11 + 5 + 1 unequal charges on the sphere S² with the Coulomb repulsion 1/r

17 classical particles lie on the unit sphere in ℝ³: 11 of kind A with charge q = 1, 5 of kind B with charge q = 2 and 1 of kind C with charge q = 4. A pair at chord distance r has the energy qq′ times 1/r. Enclose the lowest total energy E₀.

Bounds are rounded outwards (lower ones down, upper ones up). Unless stated otherwise, gaps come from the printed bounds, and shares of the gap are rounded so that they add up.

With t = x·y = 1 − r²/2, two unit charges have f(t) = 1/(2 − 2t)^(1/2). The zonal polynomials of S² are P₁ = t, P₂ = (3t² − 1)/2, P₃ = (5t³ − 3t)/2, P₄ = (35t⁴ − 30t² + 3)/8, … By the addition theorem, Σ_ij z_i z_j P_k(t_ij) ≥ 0 for any weights z.

First take z = q. Then any h = Σ c_k P_k ≤ f with c₁, c₂, … ≥ 0 gives E₀ ≥ [625c₀ − 47h(1)]/2, as Σq = 25 and Σq² = 47. That is the Delsarte–Yudin problem for M = 625/47 ≈ 13.298 equal particles. If their low multipoles vanished, a particle's partners would have Σ t^j = M⟨t^j⟩ − 1, with the uniform average ⟨t^j⟩, that is −1, 3.4326, −1, 1.6596, −1, 0.8997, … The best h of degree m touches f at the nodes t of their Gauss or Radau rule, with weights w, and proves 23.5 Σ w f. The table uses the unrounded t and w.
m | t (w) | f(t) | lower bound
1 | −0.081 (12.3) | 0.6800 | 196.5
2 | −1 (3), 0.215 (9.3) | 0.5000, 0.7982 | 209.6
3 | −0.630 (5.84), 0.415 (6.46) | 0.5538, 0.9246 | 216.32
4 | −1 (1.2), −0.413 (5.77), 0.484 (5.33) | 0.5000, 0.5948, 0.9846 | 218.06
5 | −0.882 (2.13), −0.316 (5.15), 0.500 (5.02) | 0.5154, 0.6163, 1.000 | 218.34

A single h touches f at the same t for all pairs, whatever their charges. Instead give pairs of the kinds a and b their own h_ab = c_ab + Σ G_k[a, b] P_k ≤ f. If the matrices G_k are positive semidefinite, each multipole term T_k = ½ Σ_ij q_i q_j G_k[a_i, a_j] P_k(t_ij) is nonnegative, and E is a constant plus Σ_pairs qq′(f − h_ab) + Σ T_k. A certificate of degree 3, checked in interval arithmetic, is
h_AA = 0.82483 + 0.5514 P₁ + 0.3047 P₂ + 0.1465 P₃
h_AB = 0.82073 + 0.5194 P₁ + 0.2675 P₂ + 0.1088 P₃
h_AC = 0.80601 + 0.4642 P₁ + 0.2074 P₂ + 0.064 P₃
h_BB = 0.81374 + 0.4895 P₁ + 0.2351 P₂ + 0.0811 P₃
h_BC = 0.79651 + 0.4374 P₁ + 0.1822 P₂ + 0.0476 P₃
The lone C has no pair of its own, and G_k[C, C] = 0.3909, 0.1413, 0.028. The G_k pass an exact positivity test, with determinants 4.0×10⁻⁹, 5.7×10⁻⁹, 1.1×10⁻⁹. The constant is qq′c_ab for each pair, less ½q² Σ_k G_k[a, a] for each particle:
E₀ ≥ 55 × 0.82483 + 110 × 0.82073 + 44 × 0.80601 + 40 × 0.81374 + 40 × 0.79651 − 5.5 × 1.0026 − 10 × 0.8057 − 8 × 0.5602 = 217.46749.

Semidefinite programs give the best certificates. The middle columns are the dual optimum's nearest shell with at least 0.05 partners, as t (partners), and are uncertified.
degree | A around A | A around B | A around C | B around B | B around C | lower bound | seconds
1 | −0.007 (10) | −0.05 (11) | −0.14 (11) | −0.094 (4) | −0.189 (5) | 196.7 | 0.1
2 | 0.319 (7.98) | 0.258 (8.44) | 0.126 (6.33) | 0.193 (2.61) | 0.05 (5) | 210.2 | 0.2
3 | 0.547 (5.72) | 0.467 (4.69) | 0.284 (7.2) | 0.379 (2.98) | 0.179 (2.25) | 217.47 | 0.2
5 | 0.697 (3.12) | 0.58 (3.49) | 0.38 (8.1) | 0.447 (2.68) | 0.211 (0.27) | 220.736 | 0.3
7 | 0.706 (2.18) | 0.597 (4.43) | 0.426 (7.12) | 0.451 (1.71) | −0.368 (4.47) | 221.019 | 0.5
12 | 0.705 (2.1) | 0.598 (4.53) | 0.428 (7.06) | 0.466 (1.49) | −0.363 (4.59) | 221.041 | 1.0
20 | 0.705 (2.1) | 0.598 (4.53) | 0.428 (7.06) | 0.466 (1.49) | −0.363 (4.58) | 221.041 | 1.6

The best of 800 numerical descents (point group C1) has its nearest pairs in these ranges (up to four in a row).
pairs | t (partners) | energy of all such pairs
A around A | 0.73 to 0.62 (2.73), 0.14 to 0.03 (2.18), −0.04 (0.18), −0.1 to −0.13 (0.55) | 44.4181
A around B | 0.64 to 0.53 (4.2), 0.05 to −0.12 (3), −0.21 (0.2), −0.3 to −0.43 (1.4) | 88.7835
A around C | 0.47 to 0.42 (4), −0.09 (1), −0.17 to −0.21 (2), −0.41 (1) | 31.9957
B around B | 0.51 to 0.45 (1.2), −0.12 to −0.18 (1.2), −0.36 (0.4), −0.73 (0.4) | 28.4668
B around C | 0.34 (1), 0.27 (1), −0.29 (1), −0.43 (1) | 27.4887
So 221.041 ≤ E₀ ≤ 221.153. Relative to the correlation energy (the 67.85 saved over random positions), the gap is 4.1% with a single h of degree 5, and with matrices 36% at degree 1, 16% at 2, 5.4% at 3, 0.61% at 5, 0.20% at 7, 0.17% at 12 and 0.17% at 20.

From unrounded values, the last gap comes from f − h on AC pairs (13%), f − h on AB pairs (12%), f − h on BC pairs (11%), f − h on AA pairs (11%) and other terms, each no larger (53% in all). In the degree-20 certificate, the top eigenvectors of G₁, G₂, …, times the charges, weight a C 3.15, 2.34, 1.42, 0.48, −0.46, −1.38 times as much as an A, against the charge ratio 4.